⁹Be in the p3/2–p1/2 shell model with a Gaussian force, spin 1/2

⁹Be is modelled as two protons and three neutrons outside an inert ⁴He core, in the finite basis of the orbits 0p3/2 and 0p1/2 at ε = 0 and 3 MeV. They interact only through the force v exp(−r₁₂²/(0.8 b)²), for oscillator orbitals of length b, with v = −48, −32, 0 and 0 MeV in triplet-even, singlet-even, triplet-odd and singlet-odd states. Bound E, the lowest of the 14 levels with spin I = 1/2.

Bounds are rounded outwards (lower ones down, upper ones up). Gaps come from the printed numbers, and each set of other percentages is rounded to sum to 100%, counting any unlisted rest.

Diagonal elements of the interaction V, in MeV:
p3/2–p3/2, J = 0…3: −2.44, −2.26, −0.67, −3.03
p3/2–p1/2, J = 1, 2: −3.82, −3.03 (T = 0) and 0, −1.35 (T = 1)
p1/2–p1/2, J = 0, 1: −1.22, −2.45
Between J = 0 pairs in p3/2, p1/2, V ≈ [−2.44, −1.73; −1.73, −1.22].

Average over all determinants of protons (p3/2)², neutrons (p3/2)³. Pair counts times means of the unrounded V, isospin 0 then 1, are 3.75·(−2.802) + 6.25·(−0.969) for p3/2–p3/2. With Σε = 0, this centroid, taken without regard to spin, is −16.56.

H is the sum over 10 pairs of V + (ε₁ + ε₂)/4, whose lowest eigenvalues, with their (J, T), are at least −5.030 (1, 0), −3.283 (0, 1), −3.034 (3, 0) and −2.284 (2, 0). So E ≥ 10·(−5.030) ≥ −50.30. By Sasaki's bound one pair state holds at most (5 − 1)/2 = 2 pairs, so filling the multiplets gives E ≥ 6·(−5.030) + 4·(−3.283) ≥ −43.32.

Minimizing ⟨H⟩ over two-body density matrices that obey necessary conditions gives a lower bound. Coupled to good angular momentum, the matrix has 15 entries, with ⟨I²⟩ = 3/4 and ⟨T²⟩ ≥ 3/4. D, Q and G require ⟨O†O⟩ ≥ 0 for O = aa, a†a† and a†a, and T1 and T2 require ⟨O†O + OO†⟩ ≥ 0 for a†a†a† and a†a†a, in blocks labelled by the rank and isospin of O. Where a row's optimum clearly violates a block not yet imposed, one is named.
conditions | blocks, largest size | E ≥ | gap | violated eigenvalue | time
D | 6, 3 | −31.16 | 299% | G(1, 0): −0.66 | 20 ms
DQ | 12, 3 | −31.13 | 298% | G(1, 0): −0.75 | 20 ms
DG | 14, 4 | −25.08 | 133% | T2(3/2, 1/2): −0.16 | 30 ms
DQG | 20, 4 | −25.08 | 133% | T2(3/2, 1/2): −0.16 | 30 ms
+T1 | 27, 5 | −23.67 | 94% | T2(5/2, 1/2): −0.050 | 40 ms
+T2 | 36, 17 | −23.49 | 89% | – | 80 ms
From above, diagonalization (62 states, 40 ms) gives −20.22. So −23.49 ≤ E ≤ −20.22 MeV, with the lower bound from the +T2 row, whose own certificate isn't printed. Gaps to that upper bound are shares of 3.66 MeV, the trial state's gain below the centroid.

In the trial state, the DQG certificate's squares make up its gap of 4.86 MeV (G 92%, D 8%). Of its 8 G blocks, these matter most. Listed, from unrounded values, are the lowest eigenvalue at the DQ optimum, the MeV lost if the block is dropped, its squares' value in the trial state, and the main transitions in its leading square.
block | eigenvalue | loss | value | transitions
(1, 0) | −0.75 | 1.5 | 1.34 | 63% p1/2→p3/2, 25% p1/2→p1/2, 11% p3/2→p1/2
(1, 1) | −0.43 | 0.83 | 2.46 | 46% p1/2→p3/2, 35% p3/2→p3/2, 15% p3/2→p1/2
(2, 1) | 0.02 | 0.14 | 0.60 | 71% p1/2→p3/2, 26% p3/2→p3/2
(0, 1) | −0.17 | 0.0062 | 0.05 | 84% p1/2→p1/2, 16% p3/2→p3/2

The orbits' occupations (uncertified), and the number of pairs in the fullest J = 0 isotriplet:
optimum | p3/2 | p1/2 | pairs
DQ | 4.00 | 1.00 | 6.00
DQG | 4.11 | 0.89 | 1.33
+T1 | 4.64 | 0.36 | 1.56
+T2 | 4.48 | 0.52 | 1.54
diagonalization | 3.64 | 1.36 | 1.91

The lowest level of each of these spins, with the same H, has these two lower bounds and upper bound:
I | DQG | +T2 | E ≤
1/2 | −25.08 | −23.49 | −20.22
3/2 | −24.36 | −22.70 | −22.17
5/2 | −23.06 | −21.12 | −20.45
7/2 | −20.97 | −18.75 | −18.07
9/2 | −17.94 | −14.94 | −14.88
These figures can't order I = 1/2 against I = 3/2. Above the I = 3/2 level, I = 5/2 lies at 1.05 to 2.25, I = 7/2 lies at 3.42 to 4.63 and I = 9/2 lies at 7.23 to 7.82 MeV.